Certified bond orders and spin densities of a complete bipartite graph of 3 and 4 sites in the attractive Hubbard model

The seven sites have one orbital each, and the 12 bonds are 3–4, 1–4, 1–5, 1–6, 1–7, 2–4, 2–5, 2–6, 2–7, 3–5, 3–6 and 3–7. The Hamiltonian is H = −t Σ hᵢⱼ + U Σ nᵢ↑nᵢ↓, where hᵢⱼ = Σσ (c†ᵢσ cⱼσ + h.c.) hops along a bond. Here t = 1 and U = −4, so energies are in units of t.

Consider the lowest state of this finite lattice model with seven electrons and total spin S = Sᶻ = 1/2, or the equal mixture if there are several. We bound its expectation values of six local operators X, such as h₁₄, Sᶻ₁, n₁↑n₁↓ and S₁·S₄. A bond's order is ⟨hᵢⱼ⟩/2.

Bounds are rounded outwards (lower ones down, upper ones up). Ratios and percentages come from the printed numbers.

The one-electron levels are ±3.464 and 0 (five times), so seven free electrons leave an open shell, with five in the five orbitals at 0. A Lanczos vector of spin 1/2 over 1225 determinants shows that the lowest doublet has ⟨H⟩ ≤ −16.9632, against −16.6297 for the best determinant found, a correlation energy of 0.3335. So that doublet's ⟨X⟩ lies between the least and greatest values over all moments that obey its ceiling on ⟨H⟩, make ⟨A†B⟩ a positive semidefinite matrix, and have ⟨A†Z⟩ = 0 for Z = Σnᵢ − 7 and the total Sᶻ − 1/2 and S⁺. They are also invariant under particle–hole conjugation and the 144 permutations of the sites that preserve H. A and B run over 1, cᵢσ, nᵢ, nᵢ↑nᵢ↓, cᵢ↑cᵢ↓ and the spins Sᵢ and the families below, together with adjoints, spin-rotated images and i ↔ j.

level | added | moments | ⟨H⟩ ≥ | room under the ceiling | room/correlation energy | seconds for all X
1 | nᵢ↓cᵢ↑ on the 7 sites | 33 | −18.2133 | 1.2501 | 375% | 0.7
2 | c†ⱼ↓cᵢ↑cᵢ↓ on the 12 bonds; nᵢcⱼ↑ on the 12 bonds | 67 | −17.5342 | 0.5710 | 171% | 1.6
3 | c†c and cc on all 21 pairs (the D, Q and G conditions); c†ₖ↓cᵢ↑cᵢ↓ on the 9 pairs i, k two bonds apart; nᵢcₖ↑ on the 9 pairs i, k two bonds apart; Sᶻᵢcⱼ↑ + S⁻ᵢcⱼ↓ on the 12 bonds | 148 | −17.1792 | 0.2160 | 65% | 5.3
4 | stationarity conditions, ⟨[H, A†B]⟩ = 0, true of any eigenstate, for A and B of the form cᵢ↑ or nᵢ↓cᵢ↑ | 148 | −17.1724 | 0.2092 | 63% | 5.0

Each end of each interval on ⟨X⟩ has its own verified certificate.

X | level 1 | level 2 | level 3 | level 4 | symmetry-averaged trial state
h₁₄ | [0.417, 0.578] | [0.433, 0.578] | [0.451, 0.559] | [0.476, 0.541] | 0.525
Sᶻ₁ | [−0.05, 0.22] | [−0.014, 0.182] | [0.013, 0.159] | [0.023, 0.149] | 0.144
Sᶻ₄ | [−0.034, 0.163] | [−0.011, 0.136] | [0.005, 0.116] | [0.013, 0.108] | 0.017
n₁↑n₁↓ | [0.24, 0.48] | [0.289, 0.444] | [0.302, 0.424] | [0.311, 0.413] | 0.321
n₄↑n₄↓ | [0.310, 0.479] | [0.337, 0.456] | [0.354, 0.442] | [0.361, 0.433] | 0.426
S₁·S₄ | [−0.131, 0.006] | [−0.125, 0.006] | [−0.0354, −0.0056] | [−0.0337, −0.0091] | −0.0189

Stationarity narrows the intervals by 14% for Sᶻ₁ up to 40% for h₁₄.

A worse trial state raises the ceiling. At level 3 the interval for h₁₄ then grows like this:

ceiling raised by | room | interval | width/√room
0 | 0.2160 | [0.451, 0.559] | 0.23
0.2 | 0.4160 | [0.421, 0.569] | 0.23
0.6 | 0.8160 | [0.373, 0.577] | 0.23
3 | 3.2160 | [0.163, 0.578] | 0.23

From the first row to the third, the width goes as the room to the power 0.48, near the ½ expected if the least energy at fixed ⟨X⟩ is quadratic in ⟨X⟩.